Which solvable potential comes closest to the Debye-screened Cornell potential for strangeonium?

In the continuum in three dimensions, H = −2∇² + V(r), in GeV and GeV⁻¹, for two quarks of mass 0.5, with V(r) = −0.5e^(−0.1r)/r + 2(1 − e^(−0.1r)). With n radial nodes, bound the levels (n = 0, ℓ = 0), (n = 0, ℓ = 1), (n = 1, ℓ = 0) and (n = 2, ℓ = 0) by pointwise comparison with solvable potentials. Errors, in brackets, are relative to the binding energy below V(∞) = 2.

Bounds are rounded outwards (lower ones down, upper ones up). Errors and the gap come from the printed numbers.

Let U be V plus the centrifugal term. If U − W ≥ c everywhere, min–max puts each level above c plus W's level, and U − W ≤ c puts it below. Each c is proved in interval arithmetic, for rounded parameters. Only some of the forms tried are listed. On each side the last is the best, leaving aside any that barely improves on a simpler one. Errors are measured from the middle of the node count's interval.

For n = 0, ℓ = 0, U = −0.5e^(−0.1r)/r + 2(1 − e^(−0.1r)), and a validated node count gives 0.7345 < E < 0.7346.
- The Coulomb form, W = 2[s(s − 1)/r² − b/r], has the level 2[−b²/(2n + 2s)²]. With s = 1 and b = 0.764: W = −1.528/r and U − W ≥ 0.897, tightest at r ≈ 2.6. Adding 2[−(0.764/2)²] ≈ −0.292 gives E ≥ 0.60 (11%).
- The Pöschl–Teller form, W = 2[α²s(s − 1)/sinh²(αr) − α²b(b + 1) sech²(αr)], has the level 2[−α²(b − s − 2n)²] if b > s + 2n. With α = 0.27, s = 0.83 and b = 2.2: W = −0.02057238/sinh²(0.27r) − 1.026432 sech²(0.27r) and U − W ≥ 0.9672, tightest at r ≈ 1.0 and 4.3. Adding 2[−(0.27·1.37)²] ≈ −0.2737 gives E ≥ 0.693 (3.3%).
- From below, the search found no gain from moving s away from 1 in the Coulomb form.
- The oscillator form, W = 2[s(s − 1)/r² + b²r²], has the level 2[b(4n + 2s + 1)]. With s = 1 and b = 0.107: W = 0.022898r² and U − W ≤ 0.212, tightest at r ≈ 3.7. Adding 2[0.107·3] ≈ 0.642 gives E ≤ 0.86 (9.9%).
- Pöschl–Teller, with α = 0.14, s = 1 and b = 6.49: W = −1.90551592 sech²(0.14r) and U − W ≤ 2.0036, tightest at r ≈ 3.3 and ∞. Adding 2[−(0.14·5.49)²] ≈ −1.1815 gives E ≤ 0.823 (7.0%).
- The trigonometric Rosen–Morse form, W = 2[s(s − 1)α²/sin²(αr) − bα cot(αr)], has the level 2[−b²/(2n + 2s)² + α²(n + s)²] inside a wall at π/α. With α = 0.3, s = 1.23 and b = 0.791: W = 0.050922/sin²(0.3r) − 0.4746 cot(0.3r) and U − W ≤ 0.7089, tightest at r ≈ 1.3 and 4.9. Adding 2[0.369² − (0.791/2.46)²] ≈ 0.0655 gives E ≤ 0.775 (3.2%).
- From above, the search found no gain from moving s away from 1 in the oscillator form.
The gap is 6.5%. This is how far the two best curves lie from U:
r | 0.81 | 1.8 | 3.2 | 5.2 | 7.5
probability inside r | 2% | 16% | 49% | 85% | 98%
Pöschl–Teller, below | 0.0213 | 0.0284 | 0.0146 | 0.0125 | 0.1272
trigonometric Rosen–Morse, above | 0.0876 | 0.0123 | 0.0183 | 0.0009 | 0.1524

For n = 0, ℓ = 1, U = −0.5e^(−0.1r)/r + 2(1 − e^(−0.1r)) + 4/r², and a validated node count gives 1.12924 < E < 1.12925.
- Coulomb, with s = 2 and b = 1.65: W = 4/r² − 3.3/r and U − W ≥ 1.3854, tightest at r ≈ 4.8. Adding 2[−(1.65/4)²] ≈ −0.3403 gives E ≥ 1.045 (9.7%).
- Pöschl–Teller, with α = 0.14, s = 1.76 and b = 4.84: W = 0.05243392/sinh²(0.14r) − 1.10801152 sech²(0.14r) and U − W ≥ 1.49228, tightest at r ≈ 3.0 and 7.4. Adding 2[−(0.14·3.08)²] ≈ −0.37187 gives E ≥ 1.1204 (1.0%).
- Kratzer, with s = 3.92 and b = 5.72: W = 22.8928/r² − 11.44/r and U − W ≤ 2.2632, tightest at r ≈ 4.5 and 27. Adding 2[−(5.72/7.84)²] ≈ −1.0646 gives E ≤ 1.199 (8.0%).
- Pöschl–Teller, with α = 0.1, s = 2 and b = 8.55: W = 0.04/sinh²(0.1r) − 1.63305 sech²(0.1r) and U − W ≤ 2.0314, tightest at r ≈ 5.8. Adding 2[−(0.1·6.55)²] ≈ −0.8581 gives E ≤ 1.174 (5.1%).
- Trigonometric Rosen–Morse, with α = 0.15, s = 2.56 and b = 2.06: W = 0.179712/sin²(0.15r) − 0.618 cot(0.15r) and U − W ≤ 1.1696, tightest at r ≈ 3.1 and 7.6. Adding 2[0.384² − (2.06/5.12)²] ≈ −0.0288 gives E ≤ 1.141 (1.3%).

For n = 1, ℓ = 0, U = −0.5e^(−0.1r)/r + 2(1 − e^(−0.1r)), and a validated node count gives 1.2906 < E < 1.2907.
- Coulomb, with s = 1 and b = 1.67: W = −3.34/r and U − W ≥ 1.3937, tightest at r ≈ 4.8. Adding 2[−(1.67/4)²] ≈ −0.3486 gives E ≥ 1.045 (35%).
- Pöschl–Teller, with α = 0.16, s = 0.79 and b = 4.8: W = −0.00849408/sinh²(0.16r) − 1.425408 sech²(0.16r) and U − W ≥ 1.4528, tightest at r ≈ 1.1 and 8.7. Adding 2[−(0.16·2.01)²] ≈ −0.2069 gives E ≥ 1.245 (6.4%).
- Oscillator, with s = 1 and b = 0.0545: W = 0.0059405r² and U − W ≤ 0.6931, tightest at r ≈ 8.0. Adding 2[0.0545·7] ≈ 0.7630 gives E ≤ 1.457 (23%).
- Pöschl–Teller, with α = 0.092, s = 1 and b = 8.99: W = −1.5203053728 sech²(0.092r) and U − W ≤ 2.0019, tightest at r ≈ 7.0 and ∞. Adding 2[−(0.092·5.99)²] ≈ −0.6074 gives E ≤ 1.395 (15%).
- Trigonometric Rosen–Morse, with α = 0.18, s = 1.46 and b = 1.32: W = 0.04351968/sin²(0.18r) − 0.4752 cot(0.18r) and U − W ≤ 1.0973, tightest at r ≈ 1.5 and 9.0. Adding 2[0.4428² − (1.32/4.92)²] ≈ 0.2482 gives E ≤ 1.346 (7.8%).

For n = 2, ℓ = 0, U = −0.5e^(−0.1r)/r + 2(1 − e^(−0.1r)), and a validated node count gives 1.6117 < E < 1.6118.
- Pöschl–Teller, with α = 0.12, s = 0.73 and b = 7: W = −0.00567648/sinh²(0.12r) − 1.6128 sech²(0.12r) and U − W ≥ 1.7066, tightest at r ≈ 1.2 and 13. Adding 2[−(0.12·2.27)²] ≈ −0.1484 gives E ≥ 1.558 (14%).
- Kratzer, with s = 3.71 and b = 5.87: W = 20.1082/r² − 11.74/r and U − W ≤ 2.2719, tightest at r ≈ 4.7 and 26. Adding 2[−(5.87/11.42)²] ≈ −0.5284 gives E ≤ 1.744 (34%).
- Pöschl–Teller, with α = 0.077, s = 1 and b = 9.97: W = −1.2969201322 sech²(0.077r) and U − W ≤ 2.0004, tightest at r ≈ 10 and ∞. Adding 2[−(0.077·4.97)²] ≈ −0.2929 gives E ≤ 1.708 (25%).
- Trigonometric Rosen–Morse, with α = 0.11, s = 1.78 and b = 2.05: W = 0.03359928/sin²(0.11r) − 0.451 cot(0.11r) and U − W ≤ 1.4785, tightest at r ≈ 1.8 and 14. Adding 2[0.4158² − (2.05/7.56)²] ≈ 0.1987 gives E ≤ 1.678 (17%).

By these comparisons, the step from (n = 0, ℓ = 1) up to (n = 1, ℓ = 0) is between 0.10 and 0.23, which proves their order.